Temple and Schur bounds for Mn₃Fe as a cubane

Site 1 is Fe³⁺ (s = 5/2); sites 2, 3, 4 are Mn³⁺ (s = 2). H = Σ J Sᵢ·Sⱼ over 6 bonds (model values, cm⁻¹):
J = 20 on 1–3, 1–4
J = 18 on 1–2
J = 4 on 2–3, 3–4
J = 3 on 2–4
Bound E(S), the lowest energy of total spin S, and find the ground state's spin.

Bounds are rounded outwards (lower ones down, upper ones up), and the squared elements w and the terms of Schur's sum are rounded up. Errors and differences come from the printed numbers.

With S(…) summing spins, H is H₀ = 3 S₂·S₄ + 4 S(2,4)·S₃ + 20 S₁·S(2,3,4) plus V = −2 S₁·S₂. If S(2,4) and S(2,3,4) have spins a and b, H₀ has Kambe's levels ε = −0.5 a(a+1) − 8 b(b+1) + 10 S(S+1) − 117.5. Also −2 S₁·S₂ ≥ −2×(5/2)×2 = −10.

By Weyl, a sector's nth level is at least its nth ε − 10; ρ is this bound for n = 2. Its first Kambe state has ⟨H⟩ = η ≥ E, where each bond of V adds J × projection factors × the dot product of the groups it joins. V's squared elements w to other states follow from 6j symbols, and only nonzero ones are listed. Temple gives E ≥ η − Σw/(ρ − η) if η < ρ. The Schur complement gives E ≥ L if L < ρ and Σ w/(ε − 10 − L) ≤ η − L.

S = 7/2, 18 multiplets: (a, b) = (4, 6) at ε = −306, (4, 5) at −210, (3, 5) at −206, (4, 4) at −130, …
  η = −306 − 2×(1/3)×(−35/2) = −883/3, between −294.33334 and −294.33333, and ρ = −220.
  To (4, 5) at −210: w = 2²×455/792 < 2.298
  To (3, 5) at −206: w = 2²×455/264 < 6.894
  Temple: E ≥ −294.33334 − 9.192/74.33333 ≥ −294.4570.
  Schur: L = −294.4521 works, as 2.298/74.4521 + 6.894/78.4521 ≤ 0.03087 + 0.08788 = 0.11875 ≤ 0.11876.

S = 5/2, 18 multiplets: (a, b) = (4, 5) at ε = −280, (3, 5) at −276, (4, 4) at −200, (3, 4) at −196, …
  η = −280 − 2×(11/30)×(−15) = −269, and ρ = −286.
  To (3, 5) at −276: w = 2²×3/4 = 3
  To (4, 4) at −200: w = 2²×7/8 = 3.5
  To (3, 4) at −196: w = 2²×11/8 = 5.5
  Temple fails, as η ≥ ρ.
  Schur: L = −286.1759 works, as 3/0.1759 + 3.5/76.1759 + 5.5/80.1759 ≤ 17.05515 + 0.04595 + 0.0686 = 17.1697 ≤ 17.1759.

Diagonalization certifies −294.431788 ≤ E(7/2) ≤ −294.431787. Errors from that upper end, relative to η − E ≈ −294.33333 + 294.431787 = 0.098457, with Schur and Ritz keeping the lowest Kambe states exactly:
  Weyl: ≥ −316 (21906%)
  Temple: ≥ −294.4570 (26%)
  1 state: ≥ −294.4521 (21%), ≤ −294.33333 (100%)
  2 states: ≥ −294.4475 (16%), ≤ −294.3580 (75%)
  3 states: ≥ −294.431801 (0.014%), ≤ −294.43160 (0.19%)
With the true second level, about −202.39, in place of ρ, Temple's formula would give −294.33333 − 9.192/91.94333 ≈ −294.4333, an error of 1.5%.

For other spins Weyl gives E(3/2) ≥ −260 from (4, 4), E(1/2) ≥ −226 from (4, 3), E(9/2) ≥ −226 from (4, 6), and no less for the rest. So S = 7/2 is lowest, by between −286.1759 + 294.431787 = 8.255887 and −269 + 294.431788 = 25.431788 cm⁻¹.